Bottom of the lowest band, from local energies, in an orthorhombic lattice with space group Pcc2

A particle in the infinite continuum has H = −∇² + V, where

V = −0.4 C₁ − 0.4 C₂ − 0.4 C₃ + 0.4 C₄
C₁ = cos x
C₂ = cos y
C₃ = sin 2z
C₄ = sin x sin y cos z

The coordinates are the phases bᵢ·r of the cell's reciprocal basis, so ∇² = ∂x² + 1.5∂y² + 0.5∂z², with energies in units of ħ²b₁²/2m. Reciprocal vectors G = (h, j, l) have integer entries, and |G|² = h² + 1.5j² + 0.5l². Bound the least energy E₀, which is measured from V's mean.

Bounds are rounded outwards (lower ones down, upper ones up). Percentages come from the printed numbers.

Term by term V ≥ −(0.4×1 + 0.4×1 + 0.4×1 + 0.4×1) = −1.6, and subdividing the cell proves V ≥ v = −1.21. To improve on E₀ ≥ −1.21, write H = (∇ + ∇S)†·(∇ + ∇S) + ε, with S real and periodic. Here ε = V + ∇²S − |∇S|² is the local energy of exp(−S). The first term is nonnegative and annihilates exp(−S), so min ε ≤ E₀ ≤ max ε (Barta).

Build S from C₁, C₂, C₃ and C₄. Each symmetrized wave C below has −∇²C = tC, so its coefficient in ∇Cᵢ·∇Cⱼ is that in CᵢCⱼ times (tᵢ + tⱼ − t)/2.

wave | t | size at most
C₁ | 1 | 1
C₂ | 1.5 | 1
C₃ | 2 | 1
C₄ | 3 | 1
C₅ = cos 2z | 2 | 1
C₆ = cos x cos y | 2.5 | 1
C₇ = sin x sin y sin z | 3 | 1
C₈ = cos x sin 2z | 3 | 1
C₉ = cos y sin 2z | 3.5 | 1
C₁₀ = cos 2x | 4 | 1
C₁₁ = sin 2x sin y cos z | 6 | 1
C₁₂ = cos 2x cos 2z | 6 | 1
C₁₃ = cos 2y | 6 | 1
C₁₄ = sin x sin y sin 3z | 7 | 1
C₁₅ = sin x sin 2y cos z | 7.5 | 1
C₁₆ = cos 2y cos 2z | 8 | 1
C₁₇ = cos 4z | 8 | 1
C₁₈ = cos 2x cos 2y | 10 | 1
C₁₉ = cos 2x cos 2y cos 2z | 12 | 1

C₁² = 1/2 + (1/2) C₁₀, so |∇C₁|² = 1/2 − (1/2) C₁₀
C₁C₂ = C₆, so ∇C₁·∇C₂ = 0
C₁C₃ = C₈, so ∇C₁·∇C₃ = 0
C₁C₄ = (1/2) C₁₁, so ∇C₁·∇C₄ = −(1/2) C₁₁
C₂² = 1/2 + (1/2) C₁₃, so |∇C₂|² = 3/4 − (3/4) C₁₃
C₂C₃ = C₉, so ∇C₂·∇C₃ = 0
C₂C₄ = (1/2) C₁₅, so ∇C₂·∇C₄ = −(3/4) C₁₅
C₃² = 1/2 − (1/2) C₁₇, so |∇C₃|² = 1 + C₁₇
C₃C₄ = (1/2) C₇ + (1/2) C₁₄, so ∇C₃·∇C₄ = (1/2) C₇ − (1/2) C₁₄
C₄² = 1/8 + (1/8) C₅ − (1/8) C₁₀ − (1/8) C₁₂ − (1/8) C₁₃ − (1/8) C₁₆ + (1/8) C₁₈ + (1/8) C₁₉, so |∇C₄|² = 3/8 + (1/4) C₅ − (1/8) C₁₀ + (1/8) C₁₆ − (1/4) C₁₈ − (3/8) C₁₉

For S = s₁C₁ + s₂C₂ + s₃C₃ + s₄C₄, ε has mean −0.5 s₁² − 0.75 s₂² − s₃² − 0.375 s₄², and its terms include C₁ times −0.4 − s₁, C₂ times −0.4 − 1.5 s₂, C₃ times −0.4 − 2 s₃ and C₄ times 0.4 − 3 s₄.

The coefficients −0.4, −4/15, −0.2 and 2/15 would make ∇²S cancel V. Tuned for a term-by-term estimate, S = −0.4 C₁ − 0.26 C₂ − 0.2 C₃ + 0.13 C₄ gives
ε = −0.1770375 − 0.01 C₂ + 0.01 C₄ − 0.004225 C₅ + 0.026 C₇ + 0.0821125 C₁₀ − 0.052 C₁₁ + 0.0507 C₁₃ − 0.026 C₁₄ − 0.0507 C₁₅ − 0.0021125 C₁₆ − 0.04 C₁₇ + 0.004225 C₁₈ + 0.0063375 C₁₉.
The waves add up to at most 0.3645 in size, so E₀ ≥ −0.542.

Tuned for the true minimum, S = −0.29 C₁ − 0.21 C₂ − 0.17 C₃ + 0.11 C₄ gives
ε = −0.1085625 − 0.11 C₁ − 0.085 C₂ − 0.06 C₃ + 0.07 C₄ − 0.003025 C₅ + 0.0187 C₇ + 0.0435625 C₁₀ − 0.0319 C₁₁ + 0.033075 C₁₃ − 0.0187 C₁₄ − 0.03465 C₁₅ − 0.0015125 C₁₆ − 0.0289 C₁₇ + 0.003025 C₁₈ + 0.0045375 C₁₉.
At (π/2, π/2, π), ε ≈ −0.278, and subdivision proves −0.313 ≤ ε ≤ 0.26 everywhere.

Since min ε is concave in S, it can be maximized numerically, and then proved by subdivision. The listed waves join S in order of their terms' sizes in the last ε above. The shortfall is measured from the upper end of −0.17215 ≤ E₀ ≤ −0.17214, which Ritz's method and a Schur complement give in 486 fully symmetric functions (the ground state is positive, so it has that symmetry).

waves in S | rounded coefficients of C₁, C₂, C₃, C₄ | E₀ ≥ | relative shortfall | time
C₁, C₂, C₃ and C₄ | −0.29, −0.22, −0.17, 0.11 | −0.312 | 81% | 0.1 s
+ C₁₀, C₁₅ | −0.35, −0.22, −0.18, 0.12 | −0.279 | 62% | 85 ms
+ C₁₁, C₁₃, C₁₇ | −0.36, −0.26, −0.20, 0.12 | −0.212 | 23% | 0.3 s
+ C₅, C₇, C₁₄, C₁₈, C₁₉ | −0.37, −0.26, −0.20, 0.13 | −0.194 | 13% | 0.4 s
+ C₆, C₈, C₉, C₁₂, C₁₆ | −0.37, −0.26, −0.20, 0.13 | −0.193 | 12% | 0.6 s
+ 19 more from the previous row's ε | −0.38, −0.26, −0.20, 0.13 | −0.1776 | 3.2% | 1.3 s

The dual of the first row minimizes the energy over densities subject only to the uncertainty relation ⟨−∇²⟩ ≥ (1/4) ⟨C₁⟩²/⟨1/2 − (1/2) C₁₀⟩ and those for other mixtures of C₁, C₂, C₃ and C₄. These means are uncertified:

mean of | relaxed density | ground state
C₁ | 0.45 | 0.35
C₂ | 0.36 | 0.25
C₃ | 0.38 | 0.19
C₄ | −0.10 | −0.03
−∇² | 0.21 | 0.16

Second-order perturbation theory gives −0.4²×(1/2)/1 − 0.4²×(1/2)/1.5 − 0.4²×(1/2)/2 − 0.4²×(1/8)/3 ≈ −0.1800, which is provably too low, by about 4.6% of |E₀|.